C–H stretches of bromoacetonitrile with 4 quanta

In bromoacetonitrile (SMILES N#CCBr), take 2 C–H bonds that share their C atom, and no other motion. With Δrᵢ a bond's extension and Morse parameters a = 1.95 Å⁻¹, let xᵢ = aᵢΔrᵢ ∈ ℝ, pᵢ = −i∂/∂xᵢ and yᵢ = 1 − exp(−xᵢ). Masses, angles and B3LYP/def2-SVP force constants, rounded, give in cm⁻¹

H = 68.9(p₁² + p₂²) − 3.56p₁p₂ + 35800(y₁² + y₂²) + 330y₁y₂.

With eigenvalues E₀ ≤ E₁ ≤ … counted by multiplicity, enclose the cluster E₁₀ to E₁₄, in which the bonds share 4 quanta. All claims are about this model, not about experiment.

Bounds, including derived ones and the highest Ritz value, are rounded outwards (lower ones down, upper ones up), and the fraction paid for each cross term is rounded up. Percentages come from the printed numbers.

Uncoupled, the Morse levels are 3141.095(v + ½) − 68.9(v + ½)². In products of those states the cluster's diagonal energies are 14294.5 for |40⟩, |04⟩; 14709.8 for |31⟩, |13⟩; 14848.2 for |22⟩. Moving one quantum gives elements such as ⟨40|H|31⟩ = −55.6 and ⟨31|H|22⟩ = −68.4; for harmonic bonds 1 and 2 with a single quantum it would be −1.78·22.79 + 165/22.79 = −33.3, where 22.79 is √(35800/68.9). The eigenvalues of this block are the usual local-mode estimate, and are not bounds.

To count levels, pay for each cross term out of its two squares (2|ab| ≤ a² + b²). That leaves 0.974 of the pᵢ² terms and 0.995 of the yᵢ² terms, so H is at least a sum of Morse oscillators with levels 3092.232(v + ½) − 67.1086(v + ½)². It gives E₁₀ ≥ 14085.4, which is 200 too low. But it has just 15 states with at most 4 quanta, and the lowest of the others, |05⟩, proves E₁₅ ≥ 16506.5.

That is 1607 above the highest Ritz value in those 15 products, 14899.08, so Temple's inequality, with that Ritz vector's variance, gives E₁₄ ≥ 14889.39. For the other levels it would divide by spacings inside the cluster. Lehmann's method needs only the outer gap: if (H − λ)(H − 16506.5) is negative on a j-dimensional space, then E_(15−j) > λ. The table gives the distance between Lehmann's and Ritz's bounds before rounding (but with their floating-point margins), for three levels and for the widest in the cluster, which is also given relative to the cluster's spread of 611.

quanta in the basis | functions | E₀ | E₁₀ | E₁₄ | widest | widest/spread | time
≤ 4 | 15 | 0.00010 | 4.3 | 9.7 | 9.7 | 1.6% | 20 ms
≤ 6 | 28 | 1.9×10⁻⁶ | 0.85 | 0.87 | 2.1 | 0.34% | 20 ms
≤ 8 | 45 | 3.8×10⁻⁷ | 0.029 | 0.024 | 0.055 | 0.0090% | 30 ms
≤ 10 | 66 | 4.1×10⁻⁷ | 0.0016 | 0.0010 | 0.0018 | 0.00029% | 40 ms

The best enclosures are 3106.45005 ≤ E₀ ≤ 3106.45006 and the following. The last column is the Ritz state's weight on products with all quanta in one bond, uncertified.

level | enclosure | block's eigenvalue | which is | weight
E₁₀ | [14284.9473, 14284.9489] | 14286.47 | too high | 0.98
E₁₁ | [14285.7045, 14285.7061] | 14287.26 | too high | 0.98
E₁₂ | [14662.2949, 14662.2968] | 14664.17 | too high | 0.02
E₁₃ | [14718.9952, 14718.9968] | 14720.85 | too high | 0.02
E₁₄ | [14896.1990, 14896.2001] | 14897.89 | too high | 0.001

The same calculation encloses the lower clusters. The lowest 2 levels of a cluster span [62.323, 62.324] with 1 quantum, [24.991, 24.992] with 2, [5.3349, 5.3353] with 3 and [0.7556, 0.7588] with 4. So for these C–H bonds the span provably shrinks from 1 to 4 quanta.

Gaps and ratios use the printed bounds unless stated. Intermediate decimals and uncertified values are each rounded from full precision.